The ground-state spin of Fe₇ as a sulfide-bridged trigonal prism with one end capped

All 7 sites are Fe²⁺ (s = 2). H = Σ J Sᵢ·Sⱼ over 12 bonds (model values, cm⁻¹):
J = 150 on 1–2, 1–3, 1–4, 2–3, 2–4, 2–5, 3–4, 3–6, 4–7
J = 100 on 5–6, 5–7, 6–7
Without diagonalizing, which total spin from 0 to 14 has the least energy E(S)? M is the total Sᶻ.

Bounds are rounded outwards (lower ones down, upper ones up) unless marked “about”. Differences and the percentage come from the printed bounds.

Lieb–Mattis fails on the loop 1–2–3–1, with its 3 antiferromagnetic bonds. A best collinear state turns 3, 4, 5 down and frustrates 1–2, 3–4, 6–7, for an energy −6600 + 2×1600 = −3400 and |M| = 2.

S(A) sums the spins on the sites A, and a ⊗ b → c gives the sizes of two spins and of their sum. In a coupled state Sᵢ acts as gᵢS(A) (projection theorem), with g = 1 at first. Joining A to B adds the energy K times the product S(A)·S(B), where K = Σ J gᵢgⱼ over the bonds between them:
  Align S(1,6) to 4: g = 1/2.
  Align S(4,5) to 4: g = 1/2.
  S₂ with S(4,5), 2 ⊗ 4 → 2: product (6 − 6 − 20)/2 = −10, K = 2×150×(1/2) = 150, energy −1500; g scales by (6 − 10)/6 = −2/3 and 5/3.
  S(2,4,5) with S₇, 2 ⊗ 2 → 1: product (2 − 6 − 6)/2 = −5, K = 150×(5/6) + 100×(5/6) = 625/3, energy −3125/3; g scales by 1/2 and 1/2.
  S(2,4,5,7) with S₃, 1 ⊗ 2 → 3: product (12 − 2 − 6)/2 = 2, K = 150×(−1/3) + 150×(5/12) = 12.5, energy 25; g scales by (2 + 2)/12 = 1/3 and 2/3.
  S(1,6) with S(2,3,4,5,7), 4 ⊗ 3 → 1: product (2 − 20 − 12)/2 = −15, K = 150×(−1/9)×(1/2) + 2×150×(1/2)×(2/3) + 150×(5/36)×(1/2) + 100×(5/36)×(1/2) + 100×(1/6)×(1/2) = 4225/36, energy −21125/12.
So min E ≤ −1500 − 3125/3 + 25 − 21125/12 = −51325/12, with S = 1. A matrix-product state certifies E(1) ≤ −4463. Any sector with a lower bound above that is out.

Split H − 450M into solvable pieces, whose minima add up to a lower bound. M′ is a piece's own M:
  150 S₂·S₅ − 150M′ is least at 2 ⊗ 2 → 0: 150×(−6) − 150×0 = −900; likewise S₃·S₆ and S₄·S₇
  50 S(5,6,7)² − 300M′ is least at spin 2: 50×6 − 300×2 = −300
  75 S(1,2,3,4)² − 300M′ is least at spin 1: 75×2 − 300×1 = −150
The pieces' fields total 300 on 1; 300 + 150 = 450 on 2…7. The field missing on single spins costs at most 150×2 = 300. Subtract the squares' s(s+1) terms, 2700. The sum is −3×900 − 300 − 150 − 300 − 2700 = −6150, so at M = S, E(S) ≥ −6150 + 450S. That reaches −4463 at S ≈ 3.75, and excludes S ≥ 4.

A moment bound minimizes ⟨H⟩ requiring only ⟨O†O⟩ ≥ 0 for spin polynomials O of a given degree (at degree 3, scalars and vectors on connected sites), and that S² acts as S(S+1) in the moments used. Optimality adds two facts about a sector's lowest state: ⟨[H, Sᵢ·Sⱼ×Sₖ]⟩ = 0, and ⟨[O, [H, O]]⟩ ≥ 0 for O = Σ c Sᵢ·Sⱼ. Certified bounds on E(S) (costs are for S = 1), with a dash where one wasn't run:
S | multiplets | degree 1 (6 moments, <0.1 s) ≥ | degree 2 (56, <0.1 s) ≥ | + optimality (56, <0.1 s) ≥ | + degree 3 (286, 0.3 s) ≥ | trial ≤
0 | 260 | −5245.7 | −4554.2 | −4533.2 | −4448.1 | −4414.7
1 | 735 | −5312.3 | −4596.1 | −4573.4 | −4506.6 | −4463.0
2 | 1085 | −5220.1 | −4514.8 | −4496.1 | −4442.0 | −4434.2
3 | 1260 | −5013.1 | −4269.6 | – | – | –
The spins not listed are already excluded.

Degree 1 removes none; degree 2 removes S = 3; optimality removes none; degree 3 removes S = 0 and 2. E(1) is enclosed to 43.6 cm⁻¹ (0.98% of 4463). So the ground state has S = 1, and not the collinear 2. The lowest level of another spin lies between −4448.1 + 4463 = 14.9 and −4434.2 + 4506.6 = 72.4 cm⁻¹ higher. In H − hM, no higher spin crosses before h = −4442 + 4463 = 21 cm⁻¹, about 22 T at g = 2 (0.9337 cm⁻¹ per tesla).

Uncertified mean ⟨Sᶻᵢ⟩ at M = S = 1 in the last relaxation (trial state in brackets): 1.39 (1.35) on {1}, −0.34 (−0.32) on {2,3,4}, 0.21 (0.20) on {5,6,7}. Over all sites they add up to M, apart from rounding.